How much frustration a ferromagnet on the triangle-decorated hexagonal close-packed lattice survives, J = (J₁, −1, −0.5, −1)

Spins 1/2 sit on the infinite hexagonal close-packed lattice with an extra site joined to both ends of every bond. Its 3D cell has 14 sites (A1, A2, B1 to B6, C1 to C6), and A1(1,0,0) is A1 shifted by (1,0,0) cells. Each cell's 36 bonds form four symmetry classes:
class 1, J₁ > 0: A1–A1(1,0,0), A1–A1(0,1,0), A1–A1(1,1,0), A2–A2(1,0,0), A2–A2(0,1,0), A2–A2(1,1,0) (original bonds, making sheets)
class 2, J₂ = −1: A1–B1, A1–B1(1,1,0), A1–B5, A1–B5(1,0,0), A1–B6, A1–B6(0,−1,0), A2–B2, A2–B2(0,−1,0), A2–B3, A2–B3(−1,0,0), A2–B4, A2–B4(−1,−1,0) (making sheets)
class 3, J₃ = −0.5: A1–A2, A1–A2(−1,0,0), A1–A2(0,1,0), A1–A2(0,0,−1), A1–A2(−1,0,−1), A1–A2(0,1,−1) (original bonds, making a connected net)
class 4, J₄ = −1: A1–C1(−1,0,−1), A1–C2, A1–C3(0,1,−1), A1–C4(0,0,−1), A1–C5(−1,0,0), A1–C6, A2–C1, A2–C2(0,−1,0), A2–C3, A2–C4, A2–C5, A2–C6 (making a connected net)
H = Σ J Sᵢ·Sⱼ counts each bond once, with ħ = 1. Bound J₁*, the largest J₁ at which the fully polarized state is a ground state.

Bounds are rounded outwards (lower ones down, upper ones up). Gaps come from the printed bounds.

Let p₁, p₂, p₃, p₄ average the singlet projector Π = 1/4 − S·S by class. A cell's energy exceeds the polarized state's by −6J₁p₁ + 12p₂ + 3p₃ + 12p₄. Three spins obey aΠ₁₂ + bΠ₂₃ ≥ Π₁₃/(1/a + 1/b) for a, b > 0, like conductances in series. The path A1–B5(1,0,0)–A1(1,0,0) spans a class-1 bond. Sharing each ferromagnetic coupling among that path's symmetry copies gives 1 to each of its two class-2 bonds. So J₁* ≥ 1/(2 × 1) = 1/2.

To test magnons of long wavelength, tilt the spins by small angles proportional to u = 0, 2, −3, 2, 5, 5, −3, 0, 4, 1, 1, 1, 4, 1 on A1, A2, B1, B2, B3, B4, B5, B6, C1, C2, C3, C4, C5, C6, growing by 6, 0 and 0 per cell along the axes. A bond's Π is then proportional to (Δu)², and by class Σ(Δu)² is 4 × 6² = 144, 8 × 3² = 72, 4 × 2² + 2 × 4² = 48 and 8 × 1² + 4 × 2² = 24. So J₁* ≤ (72 + 0.5 × 48 + 24)/144 = 5/6 < 0.834.

A search for compact bound states of two, three or four magnons found none that beats one magnon.

Spread the coefficients of −6J₁p₁ + 12p₂ + 3p₃ + 12p₄ over a cluster to make an operator W, perhaps with added terms whose weights cancel over equivalent places. If W ≥ 0, then summing its symmetry copies shows that no state lies below the polarized one, so J₁* ≥ J₁. Here is one of 11 clusters tried with tuned weights, the best trade-off of bound and simplicity in its size range:
I, a triangle with three of its 55 neighbours: A1, A2, A2(0,1,0), A2(−1,0,0), B2, C5(−1,0,0)
The table has the best J₁ at which a search by Newton's method certified each, to 0.001, with the number of free weights in brackets.
cluster | sites | equal weights | tuned weights | added pair terms | added four-site terms | gap relative to 0.834 | seconds
I | 6 | 0.333 | 0.833 (3) | none free | 0.833 (4) | 0.12% | 0.2

At J₁ = 0.83, number the sites of I from 1 to 6 and share out these weights evenly:
Π, class 1, total −4.98: −3.66 over 2–3; −1.32 over 2–4, 3–4
Π, class 2, total 12: 12 over 2–5, 3–5
Π, class 3, total 3: 4 over 1–2, 1–3; −1 over 1–4
Π, class 4, total 12: 6.01 over 1–6; 5.99 over 4–6
Interval Cholesky factorization proves W ≥ 0.0074 outside the polarized multiplet, where it vanishes, so J₁* ≥ 0.83. The table's 0.833 comes from a separate certificate at that J₁, with the weights tuned to seven decimals.

The best lower bound is the table's entry for I with tuned weights, whose certificate isn't printed. So 0.833 ≤ J₁* ≤ 0.834. The two sides are only 0.001 apart.